An electron and a repulsive charge in a 135° sector with a Robin wall: Temple and Lehmann bounds

In effective atomic units, H = −½∇² + 1/r acts in the 2D continuum region r < 2, 0 < φ < 3π/4, with ∂ψ/∂r = −ψ at r = 2 and ψ = 0 on the flat part of the boundary. The wave function is regular at r = 0. Enclose E, the lowest level with the angular factor sin(4φ/3). Levels are counted within that sector.

Bounds, including intermediate ones, are rounded outwards (lower ones down, upper ones up). Gaps and percentages come from the printed numbers.

If E < ρ ≤ E₂, the second level, then (H − E)(H − ρ) ≥ 0. That gives Temple's E ≥ ⟨H⟩ − variance/(ρ − ⟨H⟩) whenever ⟨H⟩ < ρ. Since 1/r ≥ 0.5, and the second level without it is at least 4.711, E₂ ≥ 5.211. Rounding down, take ρ = 5.2.

The angular factor is an eigenfunction of the angular Laplacian with eigenvalue −16/9. Put r = 2x and write the radial function as r^(4/3) f(x). On 0 < x < 1,
  Hf = [−3x f″ − 11f′ + 12f]/(24x).
The measure is x^(11/3) dx, and f needs f′(1) = −(10/3)f(1). The first three basis functions are
  f₁ = 13 − 10x,  Hf₁ = (133/12)/x − 5
  f₂ = 16x − 13x²,  Hf₂ = −(22/3)/x + 139/6 − (13/2)x
  f₃ = 19x² − 16x³,  Hf₃ = −133/6 + (87/2)x − 8x²
i, j | ⟨fᵢ, fⱼ⟩ | ⟨fᵢ, Hfⱼ⟩ | ⟨Hfᵢ, Hfⱼ⟩
1, 1 | 1269/238 | 27333/2618 | 626693/29568
1, 2 | 33723/7820 | 279/34 | 471985/31416
2, 2 | 837/230 | 803493/109480 | 460529/28560
1, 3 | 21519/5980 | 26379/3910 | 107975/8976
2, 3 | 54297/17342 | 20583/3128 | 10590403/656880
3, 3 | 2079/754 | 2180043/346840 | 22699837/1219920

Alone, f₁ has ⟨H⟩ = 3037/1551 ≈ 1.9581 and variance 0.1410. Subtracting 0.1410/3.242 ≈ 0.0435 gives E ≥ 1.9146.
The 2×2 secular equation ε² − 7.873194ε + 11.51198 ≈ 0 has roots 1.9404 and 5.9328 (rounded up), so E ≤ 1.9404. Lehmann's vector, which maximizes the Temple bound, is near
  f = f₁ + f₂ = 13 + 6x − 13x²,
  Hf = (15/4)/x + 109/6 − (13/2)x,
with ⟨H⟩ ≈ 1.9431 and variance 0.05277. Subtracting 0.05277/3.257 ≈ 0.0162 gives E ≥ 1.9269.
The 3×3 secular equation ε³ − 20.47516ε² + 110.3070ε − 144.0923 ≈ 0 has roots 1.9366, 5.8761 and 12.663 (rounded up), so E ≤ 1.9366. Lehmann's vector is near
  f = f₁ + 2f₂ − f₃ = 13 + 22x − 45x² + 16x³,
  Hf = −(43/12)/x + 127/2 − (113/2)x + 8x²,
with ⟨H⟩ ≈ 1.937689 and variance 0.005028. Subtracting 0.005028/3.262 ≈ 0.001541 gives E ≥ 1.93614.

More polynomials close the gap, which is given relative to Δ = E₂ − E ≈ 3.85:
functions | Ritz upper | Temple with Ritz's vector | Lehmann lower | gap/Δ | seconds
1 | 1.959 | 1.914 | 1.914 | 0.012 | 0.001
2 | 1.941 | 1.926 | 1.927 | 0.0036 | 0.002
3 | 1.93658 | 1.93592 | 1.93618 | 1.0e-4 | 0.003
4 | 1.936498 | 1.936461 | 1.936468 | 7.8e-6 | 0.003
6 | 1.936494905 | 1.936494885 | 1.936494890 | 3.9e-9 | 0.006

The lower bound that each floor gives, with three functions (the last is min Hψ/ψ for a polynomial with one node):
floor | ρ | Lehmann
potential's minimum | 5.211 | 1.936185
local energy | 5.78 | 1.936430
At ρ = 5.2, raising the lower bound from 1.93618 to 1.936494890 closes 79% of the 3-function gap.

The sector's lowest level of H + gr² is concave in g, with slope ⟨r²⟩. Local-energy bounds put it above 1.959846 at g = 0.01, above 1.913100 at g = −0.01 and below 1.936495 at g = 0. The two chords give 2.3351 ≤ ⟨r²⟩ ≤ 2.3395.